The low levels of Be₂Li₂H₂¹⁵⁺ as a piece of the body-centred cubic lattice

Nuclei 1–6, of charges 4, 3, 1, 1, 3, 4, are fixed at (0,0,1), (1,1,0), (2,0,1), (2,2,1), (3,1,0) and (4,2,1), in units of 0.6/√3. An electron in ℝ³, at distances r₁, …, r₆ from them, has H = −½Δ − 4/r₁ − 3/r₂ − 1/r₃ − 1/r₄ − 3/r₅ − 4/r₆ in atomic units. Which levels lie below −13.005, and in what order?

Bounds are rounded outwards (lower ones down, upper ones up). Gaps come from the printed bounds.

The point group C₂ makes the sites within {1,6}, {2,5} and {3,4} equivalent. Its 2 symmetry sectors are named here by a function that belongs to each, about the centroid, (s) being the invariant one. The second level of (s) is called 2(s). One s orbital on each of the 6 sites spans 3×(s) and 3×(x), and the 18 p orbitals span 9×(s) and 9×(x).

The table gives the distances Rᵢⱼ and, from their unrounded values, the potential of the other charges Zⱼ and ⟨H⟩ (rounded up) in each nucleus's own 1s orbital.
site | to 1 | to 2 | to 3 | to 4 | to 5 | to 6 | Σ Zⱼ/Rᵢⱼ | 1s energy
1 | 0 | 0.6 | 0.693 | 0.980 | 1.15 | 1.55 | 12.7 | −20.4
2 | 0.6 | 0 | 0.6 | 0.6 | 0.693 | 1.15 | 17.8 | −21.3
3 | 0.693 | 0.6 | 0 | 0.693 | 0.6 | 0.980 | 21.3 | −12.7

By Birman–Schwinger, the levels below −(5.1)²/2 are as many as the eigenvalues above 5.1 of Σ ZᵢPᵢₙ/n, where Zᵢ is site i's charge and Pᵢₙ projects on its shell n of Sturmians (hydrogen orbitals with exponent 5.1) in the inner product of −½Δ + 13.005. Past shell N, replacing 1/n by 0 can only lower that count, and by 1/(N+1) only raise it. The larger count is finite once 16/(N+1) < 5.1, from N = 3 on. Interval arithmetic gives these numbers of levels in each sector, and of states in all:
N | (s) | (x) | states | time
2 | ≥1 | ≥0 | ≥1 | 9 ms
3 | 1–6 | 1–5 | 2–11 | 30 ms
4 | 2–3 | 2–3 | 4–6 | 40 ms
6 | 3 | 2–3 | 5–6 | 0.1 s
8 | 3 | 3 | 6 | 0.7 s
So exactly 6 states, not counting spin, lie below −13.005.

Moving the exponent from 5.1 until a count changes encloses each level E.
level | N=4 (0.3 s) | N=6 (0.5 s) | N=9 (4.7 s) | functions | last gap/(−E)
1(s) | [−25.0, −22.2] | [−24.27, −23.64] | [−24.12, −23.94] | 855 | 0.8%
2(s) | [−20.9, −14.5] | [−19.1, −16.8] | [−18.53, −17.89] | 855 | 4%
3(s) | [−15.7, −12.7] | [−15.19, −14.69] | [−15.100, −15.005] | 855 | 0.6%
1(x) | [−23.7, −17.9] | [−22.3, −20.7] | [−21.88, −21.47] | 855 | 2%
2(x) | [−18.1, −14.0] | [−16.6, −15.5] | [−16.21, −15.92] | 855 | 2%
3(x) | [−15.2, −9.7] | [−14.4, −12.7] | [−14.08, −13.68] | 855 | 3%
Of 9 pairs of levels in different sectors, these columns order 3, 9 and 9. N = 9 proves 1(s) < 1(x) < 2(s) < 2(x) < 3(s) < 3(x).

The first excitation, to 1(x), costs between 2.06 and 2.65.

With all lengths times 2, N = 9 gives 1(s) in [−15.4, −14.0], 1(x) in [−15.4, −13.5], 2(s) in [−13.9, −12.6], 2(x) in [−13.2, −11.9], 3(s) in [−10.28, −10.03] and 3(x) in [−9.87, −9.69]. These enclosures don't show that any pair changes order.